Raising a lower bound a few operators at a time: the π electrons of the cation N=[NH+]O

The cation H₃N₂O⁺ (SMILES N=[NH+]O, with its heavy atoms numbered from the left). Bond lengths in Å: N1–N2 1.19. We keep 4 electrons in 3 localized RHF/cc-pVDZ orbitals, and freeze the other 20. Filled in the mean field: 1 = π(N1–N2), 2 = p(O). Empty: 3 = π*(N1–N2).

Let a_p and b_p remove an up and a down electron from orbital p, and E_pq = a_p†a_q + b_p†b_q. Then H = Σ h_pq E_pq + ½ Σ (pq|rs) (E_pq E_rs − δ_qr E_ps) is defined by these rounded integrals, with h_pq = h_qp and (pq|rs) = (qp|rs) = (rs|pq). Any others are set to zero. That can drop small repulsion integrals, apart from their mean field, which we add to h. With that and the rounding, this H is only a model of the active space. Energies are in millihartree.
h11 = −2066, h22 = −2185, h33 = −1651, h12 = −125, h13 = 160, h23 = −42
(11|11) = 566, (11|22) = 310, (11|33) = 548, (22|22) = 740, (22|33) = 327, (33|33) = 573
(12|12) = 11, (13|13) = 167, (23|23) = 43
(11|13) = −36, (11|23) = −53, (22|12) = 23, (22|13) = −59, (22|23) = 111, (33|12) = −10, (33|13) = 14, (33|23) = −53
(12|13) = −37, (12|23) = 6, (13|23) = −19

E₀ is the lowest energy of this finite-basis H for 4 electrons with total spin 0. ⟨H⟩ is linear in the moments γ_pq = ⟨E_pq⟩ and Γ(pq|rs) = ⟨E_pq E_rs⟩ − δ_qr γ_ps, the spin-free one- and two-electron reduced density matrices (RDMs). As H is real, we can take the state to be real, with γ_pq = γ_qp and Γ(pq|rs) = Γ(rs|pq) = Γ(qp|sr). Minimizing ⟨H⟩ over all values of the moments that meet a chosen set of necessary conditions is a semidefinite program, and gives a lower bound (the variational 2-RDM method, or bootstrap).

Our operators are the excitations E_pq, the triplet excitations M_pq = √6 b_p†a_q, the singlet pairs S_pq = b_q a_p + b_p a_q, the triplet pairs T_pq = √6 a_q a_p, the hole pairs S† and T†, and c_p = √2 a_p and c†. The square roots only clear fractions. Averaging a state over all directions of its spin leaves γ and Γ unchanged, so we always do so, for trial states too. Then γ and Γ determine the averages of our operators' products. Normal ordering gives
⟨E_pq†E_rs⟩ = δ_pr γ_qs + Γ(qp|rs)
⟨M_pq†M_rs⟩ = 3δ_pr γ_qs − Γ(qp|rs) − 2Γ(qs|rp)
⟨S_pq†S_rs⟩ = Γ(pr|qs) + Γ(ps|qr)
For holes, add 2δ_pq w_rs + 2δ_rs w_pq − δ_ps w_rq − δ_rq w_ps to each Γ(pq|rs), where w = δ − γ.

The N-representability conditions that we impose are:
- Sum rules, two for the number of electrons and one for the total spin: R = Σ γ_pp − 4, R_pq = Σ_r Γ(pq|rr) − 3γ_pq and V_pq = Σ_r Γ(pr|rq) are zero.
- Box bounds: 0 ≤ γ_pp ≤ 2, 0 ≤ Γ(pp|qq) ≤ 4, and any other γ is within ±1 and Γ within ±2.
- ⟨A†A⟩ ≥ 0 for each single operator A above.
- The square O†O has ⟨O†O⟩ ≥ 0 for every real combination O of the operators in a chosen basis, so that their moment matrix ⟨A†B⟩ is positive semidefinite. It has a block for each type of operator, and the constant 1 counts as type E. Complete blocks give the P (S, T), Q (S†, T†) and G (E, M) conditions. With only two holes, Q alone would already be exact.

This H is small enough to diagonalize, so we do that first. To make a trial state, we take the main kets of the exact lowest state, and optimize and round their amplitudes. This trial state, which we don't normalize, gives an upper bound. In its kets, pq creates the singlet pair a_p†b_q† + a_q†b_p†, and pp creates a_p†b_p†.
ψ = 100|11 22⟩ − 20|22 33⟩ − 5|12 33⟩ − 3|11 33⟩ + |13 22⟩
Its energy is U ≈ −6015.098, and its correlation energy, counted from its first ket, is 37. The orbitals hold 1.92, 1.99 and 0.09 electrons. By the gap we mean U minus the lower bound, and by a gain or loss a rise or fall of the lower bound. We also solve with complete blocks beforehand, and use that bound and E₀ to judge our progress and decide when to stop.

We start with an empty basis. The bound is then −8159.

At each step we look for single operators or small groups that would rule out the current minimizer, and shortlist them, mainly by cheap estimates that use ψ. We try each candidate by solving again, and keep the one that raises the bound most per operator. Those that we show or work through are picked afterwards: the winner, and a sample that favours large gains and violations. Choices are made before rounding, and ties or very near ties are broken arbitrarily. Gains, losses and computed bounds follow from the rounded gaps, so a very small gain or loss shows as zero. Moments, matrix entries, weights and other diagnostics are each rounded from unrounded values, so they can disagree in the last digits, or show as zero when small. Numbers are computed in floating point unless they are called proved. Proved bounds are rounded outwards, and the windows between them come from the printed numbers, as do percentages. By the minimizer we mean the optimal moments, taken near their analytic centre if they aren't unique.

The dual solution is a certificate: it writes ⟨H⟩ as the bound plus nonnegative terms, such as weighted squares. A term's slack is its value in ψ, so the slacks add up to the gap and show where the bound, or ψ, falls short. In a tight certificate, an operator's square can therefore have a large weight only if the operator nearly annihilates ψ. A certificate's split into squares isn't unique, so squares that we quote in different places can come from different splits.

Step 1. The gap is 2144. We try 22 candidates, and show 9.
(a) The minimizer has Γ(22|23) = −2 (0.00 in ψ; coefficient 222 in ⟨H⟩, counting every term with this moment), γ23 = 0.67 (0.00 in ψ; coefficient −84 in ⟨H⟩), γ22 = 2, γ33 = 0, Γ(22|22) = 2, Γ(22|33) = 0 and Γ(23|32) = 0. For O = M22 − M23,
⟨O†O⟩ = [3γ22 − 3Γ(22|22)] + [3γ33 − 2Γ(22|33) − Γ(23|32)] − 2[3γ23 − 3Γ(22|23)] = 0.00 + 0.00 − 16.02 = −16.02, against less than 0.1 in ψ.
Adding M22 and M23 would constrain Γ(22|23), whose box-bound term has slack 536. They gain 776.
(b) The minimizer has Γ(12|22) = −2 (0.02 in ψ; coefficient 46 in ⟨H⟩) and Γ(22|23) = −2 (0.00 in ψ; coefficient 222 in ⟨H⟩). For A = M22, B = M21 and C = M23,
⟨A†A⟩ = 3γ22 − 3Γ(22|22) = 0
⟨A†B⟩ = 3γ12 − 3Γ(12|22) = 8, ⟨B†B⟩ = 3γ11 − 2Γ(11|22) − Γ(12|21) = 0
⟨A†C⟩ = 3γ23 − 3Γ(22|23) = 8, ⟨B†C⟩ = 3γ13 − Γ(12|23) − 2Γ(13|22) = −6, ⟨C†C⟩ = 3γ33 − 2Γ(22|33) − Γ(23|32) = 0
So O = A − 0.9B − 0.9C has ⟨O†O⟩ = −39, against less than 0.1 in ψ.
Adding M21, M22 and M23 would constrain Γ(22|23), Γ(12|23) and Γ(13|22), whose box-bound terms have slack 536 + 46 + 22 = 604. They gain 937.
Gains from other candidates: E13, E21 and E33 → 555; E21 and E33 → 207; M11 and M21 → 91; M21 and M23 → 68; S11, S23 and S33 → 567; S22 and S23 → 503; S22† and S23† → 776.
We keep M22 and M23. Since M23 puts an electron into the nearly full p(O), it nearly annihilates ψ, and its square averages to only 0.020 there. The new certificate has M23 in the square of M23 − 0.79 M22, with weight 72.

In tables, O combines the new operators, and perhaps some already in the basis, so that its square has a negative average at the minimizer.

Step 2. The gap is 1368. We try 22 candidates, and show 7.
Terms with most slack, taking at most one from each block: 167(2 + Γ(13|13)) has 270; 103(2 − Γ(12|33)) has 202.
The off-diagonal moments that lower the minimizer's energy most, relative to ψ, are Γ(13|13) = −2 (−0.38 in ψ; coefficient 167 in ⟨H⟩), Γ(13|22) = 2 (0.03 in ψ; coefficient −118 in ⟨H⟩), Γ(11|23) = 2 (0.00 in ψ; coefficient −106 in ⟨H⟩) and γ12 = 0.67 (0.02 in ψ; coefficient −250 in ⟨H⟩).
The minimizer has Γ(12|22) = −2 (0.02 in ψ; coefficient 46 in ⟨H⟩), γ12 = 0.67 (0.02 in ψ; coefficient −250 in ⟨H⟩), γ11 = 2, γ22 = 2, Γ(11|22) = 4, Γ(12|21) = −2 and Γ(22|22) = 2. For O = S12† + S22†,
⟨O†O⟩ = [2 − γ11 − γ22 + Γ(11|22) + Γ(12|21)] + [4 − 4γ22 + 2Γ(22|22)] + 2[2Γ(12|22) − 2γ12] = 0.00 + 0.00 − 10.68 = −10.68, against less than 0.1 in ψ.
Adding S12† and S22† gains 93.
Other candidates:
add | O | ⟨O†O⟩ | in ψ | gain
E13, E21, E33 | E13 − E21 + E33 | −12 | 0.2 | 555
M12 | M12 − M22 | −12 | 0.4 | 71
M13, M33 | M33 − 0.9 M13 − 0.9 M23 | −28 | 0.1 | 521
M31 | M22 + 0.6 M31 | −5.0 | 2.1 | 140
M33 | M23 − M33 | −12 | <0.1 | 148
S11†, S33† | S11† + 0.6 S33† | −3.4 | 0.61 | 302
We keep M13 and M33. The new certificate has M13 in the square of M13 + 0.59 M23 − 0.51 M33 + 0.17 M22, with weight 32, and its cross terms with M13 supply all of the coefficient −38 of Γ(13|32) in ⟨H⟩.

Step 3. The gap is 847. We try 22 candidates, and show 9.
Off the diagonal, the energy is lowered most by Γ(13|13) = −2 (−0.38 in ψ; coefficient 167 in ⟨H⟩), γ12 = 1 (0.02 in ψ; coefficient −250 in ⟨H⟩), Γ(12|13) = 2 (0.00 in ψ; coefficient −74 in ⟨H⟩) and Γ(23|23) = −2 (−0.06 in ψ; coefficient 43 in ⟨H⟩).
The minimizer has Γ(23|23) = −2 (−0.06 in ψ; coefficient 43 in ⟨H⟩), Γ(13|13) = −2 (−0.38 in ψ; coefficient 167 in ⟨H⟩), Γ(12|12) = −2 (0.01 in ψ; coefficient 11 in ⟨H⟩), Γ(11|11) = 2, Γ(22|22) = 2 and Γ(33|33) = 0. For O = S33 + 0.7 S11 + 0.7 S22,
⟨O†O⟩ = 2Γ(33|33) + 0.98Γ(11|11) + 0.98Γ(22|22) + 2.8Γ(13|13) + 2.8Γ(23|23) + 1.96Γ(12|12) = 0.00 + 1.96 + 1.96 − 5.60 − 5.60 − 3.92 = −11.20, against 2.8 in ψ.
Adding S11, S22 and S33 would constrain Γ(13|13), Γ(23|23) and Γ(12|12), whose box-bound terms have slack 270 + 84 + 22 = 376. They gain 355.
Other candidates:
add | O | ⟨O†O⟩ | in ψ | gain
E13, E31 | E13 + 0.6 E31 | −1.7 | 0.31 | 283
M12 | M12 − M23 | −12 | 0.3 | 218
M12, M21, M32 | M21 − 0.8 M12 − 0.4 M32 | −13 | 1.1 | 545
M21 | M13 + M21 | −12 | 0.2 | 342
M31 | M13 − 0.6 M31 | −5.0 | 0.93 | 373
S11, S12, S33 | S33 − 0.8 S12 + 0.7 S11 | −13 | 1.9 | 389
S11, S33 | S33 + 0.6 S11 | −3.4 | 0.64 | 263
S11†, S33† | S11† + 0.6 S33† | −3.4 | 0.61 | 301
We keep M31, which moves an electron from π(N1–N2) to π*(N1–N2) and flips its spin. To see why M13 and M31 go together, note that M13|22 33⟩ = −M31|11 22⟩. These kets have amplitudes −20 and 100 in ψ, so they cancel in M13 − 0.2 M31. Its square averages to 0.014 in ψ, against 0.24 for M13 alone. The new certificate has M31 in the square of M13 + 0.33 M22 − 0.23 M23 − 0.22 M31, with weight 124, and its cross terms with M31 supply all of the coefficient 167 of Γ(13|13) in ⟨H⟩.

Step 4. The gap is 474. We try 22 candidates, and show 10.
Terms with most slack: 74(2 − Γ(12|13)) has 148; 102(1 − γ12) has 100; 46(2 − Γ(11|12)) has 92.
(a) The minimizer has Γ(12|12) = −2 (0.01 in ψ; coefficient 11 in ⟨H⟩) and Γ(12|32) = −2 (0.00 in ψ; coefficient 12 in ⟨H⟩). For A = M21, B = M12 and C = M32,
⟨A†A⟩ = 3γ11 − 2Γ(11|22) − Γ(12|21) = 0.00
⟨A†B⟩ = −3Γ(12|12) = 6, ⟨B†B⟩ = 3γ22 − 2Γ(11|22) − Γ(12|21) = 0.15
⟨A†C⟩ = −3Γ(12|32) = 6, ⟨B†C⟩ = −Γ(12|23) − 2Γ(13|22) = −0.10, ⟨C†C⟩ = 3γ22 − 2Γ(22|33) − Γ(23|32) = 5.67
So O = A − 0.8B − 0.5C has ⟨O†O⟩ = −14, against 1.6 in ψ.
Adding M12, M21 and M32 would constrain Γ(12|13), γ12, Γ(23|23), Γ(12|32) and Γ(12|12), whose box-bound terms have slack 148 + 100 + 84 + 24 + 22 = 378. They gain 471, and separately they gain 330, 338 and 92.
(b) The minimizer has Γ(12|13) = 2 (0.00 in ψ; coefficient −74 in ⟨H⟩), γ11 = 1.92, γ33 = 0.11, Γ(12|21) = −1.86 and Γ(13|31) = −0.03. For O = E13 − E21,
⟨O†O⟩ = [γ33 + Γ(13|31)] + [γ11 + Γ(12|21)] − 2Γ(12|13) = 0.08 + 0.06 − 4.00 = −3.86, against 0.09 in ψ.
Adding E13 and E21 would constrain Γ(12|13), whose box-bound term has slack 148. They gain 138.
(c) The minimizer has Γ(11|22) = 3.81 and Γ(11|33) = 0.06. For O = M13 + M21,
⟨O†O⟩ = [3γ33 − 2Γ(11|33) − Γ(13|31)] + [3γ11 − 2Γ(11|22) − Γ(12|21)] − 6Γ(12|13) = 0.24 + 0.00 − 12.00 = −11.76, against 0.2 in ψ.
Adding M21 would constrain Γ(12|13) and γ12, whose box-bound terms have slack 148 + 100 = 248. It gains 338.
Gains from other candidates: E11, E12 and E21 → 119; M12 → 330; S11 and S23 → 125; S11† and S12† → 44; S11†, S13† and S22† → 46; S11† and S22† → 22; S13† and S22† → 24.
We keep M21, which moves an electron from π(N1–N2) to p(O) and flips its spin. Since M21 puts an electron into the nearly full p(O), it nearly annihilates ψ, and its square averages to only 0.0052 there. The new certificate has M21 in the square of M21 − 0.71 M33 + 0.56 M23 + 0.35 M13 + …, with weight 35, and its cross terms with M21 supply all of the coefficient −74 of Γ(12|13) in ⟨H⟩.

Step 5. The gap is 136.4. We try 22 candidates, and show 8.
Terms with most slack: 43(2 + Γ(23|23)) has 84; 12(2 + Γ(12|32)) has 24.
(a) The minimizer has Γ(12|32) = −2 (0.00 in ψ; coefficient 12 in ⟨H⟩), Γ(23|23) = −2 (−0.06 in ψ; coefficient 43 in ⟨H⟩), γ22 = 1.95, γ33 = 0.14, Γ(12|21) = −1.80, Γ(12|23) = −0.03 and Γ(23|32) = −0.09. For O = E23 + 0.8 E12 + 0.5 E32,
⟨O†O⟩ = [γ33 + Γ(23|32)] + 0.64[γ22 + Γ(12|21)] + 0.25[γ22 + Γ(23|32)] + 1.6Γ(12|32) + Γ(23|23) + 0.8Γ(12|23) = 0.05 + 0.10 + 0.47 − 3.20 − 2.00 − 0.02 = −4.60, against 0.47 in ψ.
Adding E12, E23 and E32 would constrain Γ(23|23) and Γ(12|32), whose box-bound terms have slack 84 + 24 = 108. They gain 91.4.
(b) The minimizer has γ11 = 1.91, Γ(11|22) = 3.76 and Γ(22|33) = 0.18. For O = M21 − 0.6 M32,
⟨O†O⟩ = [3γ11 − 2Γ(11|22) − Γ(12|21)] + 0.36[3γ22 − 2Γ(22|33) − Γ(23|32)] + 3.6Γ(12|32) = 0.01 + 2.01 − 7.20 = −5.18, against 2.1 in ψ.
Adding M32 would constrain Γ(23|23) and Γ(12|32), whose box-bound terms have slack 84 + 24 = 108. It gains 108.2.
(c) The minimizer has Γ(12|12) = −2 (0.01 in ψ; coefficient 11 in ⟨H⟩). For O = M12 − M21,
⟨O†O⟩ = [3γ22 − 2Γ(11|22) − Γ(12|21)] + [3γ11 − 2Γ(11|22) − Γ(12|21)] + 6Γ(12|12) = 0.13 + 0.01 − 12.00 = −11.86, against 0.3 in ψ.
Adding M12 would constrain Γ(12|32) and Γ(12|12), whose box-bound terms have slack 24 + 22 = 46. It gains 47.4.
Gains from other candidates: E12 and E21 → 20.4; S13, S22 and S33 → 84.2; S22 and S33 → 59.9; S11†, S22† and S33† → 108.3; S13† and S22† → 24.0.
We keep M32, which moves an electron from p(O) to π*(N1–N2) and flips its spin.

Step 6. The gap is 28.16. We try 17 candidates, and show 6.
Terms with most slack: 11(2 + Γ(12|12)) has 22.
add | O | ⟨O†O⟩ | in ψ | gain
E12, E21 | E12 + E21 | −3.6 | 0.12 | 19.82
M12 | M12 − M21 | −12 | 0.3 | 25.40
S11, S22 | S11 + S22 | −0.77 | 7.9 | 2.02
S11, S22, S23 | S11 + S22 + 0.5 S23 | −1.1 | 7.9 | 2.92
S11, S22, S33 | S11 + S22 + 0.9 S33 | −2.8 | 6.4 | 13.57
S11†, S22† | S11† + S22† | −8.0 | 0.20 | 22.00
We keep M12, which moves an electron from p(O) to π(N1–N2) and flips its spin.

If a square averages to −v at the minimizer, forcing it up to zero should raise the bound by about kv²/2, where k is its stiffness. A new operator often gains more than that, since it allows other squares too. One extra solve gives the stiffness of every square: 1/k = gᵀ(∇²Φ)⁻¹g, where g is the gradient of that average with respect to the independent moments, and Φ = −μ Σ log det is the interior-point solver's barrier, summed over the blocks and scalar inequalities, at the central path's point with μ = gap/200. These estimates can be a poor guide, so we leave them out at steps where box bounds account for much of the gap, and out of a step's table, or its set of worked examples, if that has an estimate far above the gap.

Step 7. The gap is 2.761. We try 12 candidates, and show 7.
(a) The minimizer has Γ(11|11) = 1.892 (1.914 in ψ). For A = S11† and B = S33†,
⟨A†A⟩ = 4 − 4γ11 + 2Γ(11|11) = 0.136
⟨A†B⟩ = 2Γ(13|13) = −0.783, ⟨B†B⟩ = 4 − 4γ33 + 2Γ(33|33) = 3.78
So O = A + 0.2B has ⟨O†O⟩ = −0.026, against 0 in ψ.
Adding S11† and S33† would give the enlarged matrix the lowest eigenvalue −0.025, whose eigenvector's square has stiffness 4800, which suggests a gain of 1.5. They gain 2.475.
(b) The minimizer has Γ(23|23) = −0.15 (−0.06 in ψ; coefficient 43 in ⟨H⟩) and Γ(22|22) = 1.957 (1.989 in ψ). For A = S11†, B = S22† and C = S33†,
⟨A†A⟩ = 4 − 4γ11 + 2Γ(11|11) = 0.14
⟨A†B⟩ = 2Γ(12|12) = 0.00, ⟨B†B⟩ = 4 − 4γ22 + 2Γ(22|22) = 0
⟨A†C⟩ = 2Γ(13|13) = −0.78, ⟨B†C⟩ = 2Γ(23|23) = −0.29, ⟨C†C⟩ = 4 − 4γ33 + 2Γ(33|33) = 3.78
So O = A + B + 0.3C has ⟨O†O⟩ = −0.16, against 0.019 in ψ.
Adding S11†, S22† and S33† would give eigenvalue −0.083 and stiffness 500, so we expect 1.7. They gain 2.579.
Gains from other candidates: S11† and S13† → 0.307; S12† and S13† → 0.159; S13† and S22† → 0.662; S22† and S23† → 1.333; S22† and S33† → 2.318.
We keep S11† and S33†. Note that S11†|22 33⟩ = S33†|11 22⟩. These kets have amplitudes −20 and 100 in ψ, so they cancel in S11† + 0.2 S33†. Its square averages to 0 in ψ, against 0.15 for S11† alone. The new certificate has S33† in the square of S11† + 0.2 S33†, with weight 200, and its cross terms with S33† supply 162 of the coefficient 167 of Γ(13|13) in ⟨H⟩.

With 10 operators added, the bound is −6015.384 and the gap is 0.286. We stop here, because little is left to gain in this way.

To judge what completing one block would gain, we can add up kv²/2 over the negative eigenvectors that it would have at the last minimizer:
block | lowest eigenvalue | Σ kv²/2 | gain
E | −0.00082 | 0.026 | 0.026
M | 0 | 0 | 0.000
S | 0.0014 | 0 | 0.000
S† | −0.028 | 0.31 | 0.222
T | 0.0043 | 0 | 0.000
T† | 0 | 0 | 0.000
Completing every block, which gives all of P, Q and G, would leave a gap of 0.064. Adding the T1 and T2 conditions as well, ⟨O†O + OO†⟩ ≥ 0 for every cubic O, would leave 0.064.

To see which of the first 6 choices still matter, we take each out of the final basis in turn:
operators | gain when added | loss if removed now
M22, M23 | 776 | 686
M13, M33 | 521 | 342
M31 | 373 | 15.32
M21 | 338 | 55.1
M32 | 108.2 | 84.4
M12 | 25.40 | 22.90

Call an orbital full if it holds over 1.5 electrons in ψ, empty if under 0.5, and otherwise half-full. This is what the bound loses when a whole class of operators is taken out of the basis, leaving aside the constant and any linear operators:
block | takes electrons from | puts them into | operators | loss
M | full | full | 3 | 1250
M | empty | full | 2 | 598
M | full | empty | 2 | 157.8
M | empty | empty | 1 | 201.0
S† | – | full, full | 1 | 2.475
S† | – | empty, empty | 1 | 2.475

A cheaper search takes the candidate with the highest score per operator at each step, without trying the others. Let −v be the lowest eigenvalue that the candidate's block would have at the minimizer, and s the average in ψ of that eigenvector's square. To offset the factors √6, we divide the violations in blocks M, T and T† by 3 before comparing them. From the same start, each score picks up to 10 operators, and stops sooner if it finds no candidate that fits. These are its picks, and the gap after each:
By the violation v: S12† and S22† → 2051; S23† → 1207; S11† → 979; S13† → 459; S33† → 0.064.
By the relative violation v/(v + s): M21 and M22 → 2051; M23 → 1207; M33 → 1059; M13 → 505; M12 → 459; M31 → 89.0; M32 → 2.761; S11† and S33† → 0.286.
By their product v²/(v + s): S12† and S22† → 2051; S23† → 1207; S11† → 979; S13† → 459; S33† → 0.064.
The search above left 0.286 after 10 operators.

For a proof in whole numbers, we take the conditions that we chose, and leave out operators or split blocks wherever that loses little. We then search for whole numbers near their sum-of-squares certificate for 400⟨H⟩, by lattice reduction and simulated annealing, having found nothing good enough for 10⟨H⟩, 20⟨H⟩, 40⟨H⟩ or 100⟨H⟩. Each Gram matrix Z below is given by its lower triangle. It is positive semidefinite, since in Gaussian elimination every pivot is positive, and so Σ Z_AB ⟨A†B⟩ ≥ 0.

M23: 99402
M33: −6082 79812
M22: −28449 15877 15434
M21: 7676 −11266 −5256 5822
M13: 11544 −6689 −4774 4947 4679
M12: −746 3701 2189 −733 −350 547
M31: 2714 22 −657 −500 −308 −14 203
M32: −2867 299 799 −54 −181 22 −112 92
Pivots: 99402, 79440, 4776, 3491, 18, 0.20, 0.01, 0.02

S11†: 79998
S33†: 16238 3296
Pivots: 79998, 0.010

Sum rules: −518243 R + 2080 R11 + 22598 R12 − 27270 R13 + 134658 R22 − 45800 R23 + 226884 R33 − 48876 V11 − 22598 V12 − 1530 V13 + 59644 V22 − 31300 V23 + 120558 V33
Subtract the averages of all these from 400⟨H⟩. For example, these coefficients of 400⟨H⟩ split as follows:
γ12: −100000 = −32208 (M) − 67794 (sum rules) + 2 (remainder)
γ13: 128000 = 46188 (M) + 81810 (sum rules) + 2 (remainder)
Γ(12|21): 4400 = −6369 (M) + 10768 (sum rules) + 1 (remainder)
Γ(13|13): 66800 = 1848 (M) + 64952 (S†)
Γ(13|22): −47200 = −19930 (M) − 27270 (sum rules)
Γ(13|23): −15200 = −15198 (M) − 2 (remainder)
Γ(23|23): 17200 = 17202 (M) − 2 (remainder)
Γ(23|32): 17200 = −163002 (M) + 180202 (sum rules)
The remainder is −2406148 + 2γ12 + 2γ13 − 2γ22 + 2Γ(12|12) − 2Γ(12|13) + Γ(12|21) − 2Γ(12|22) + 2Γ(12|23) − 2Γ(13|23) + 2Γ(13|32) − 2Γ(13|33) − 2Γ(23|23) + 2Γ(23|33) + 2Γ(33|33), which by the box bounds is at least −2406194.
So E₀ ≥ −2406194/400. The computed bound was −6015.384, so this shorter proof gives up 0.101.

With the trial state, we have proved −6015.485 ≤ E₀ ≤ −6015.097, a window of 0.388, or 1.0% of ψ's correlation energy. Our earlier diagonalization gave E₀ ≈ −6015.162, so the lower bound is off by 0.323 and the upper by 0.065.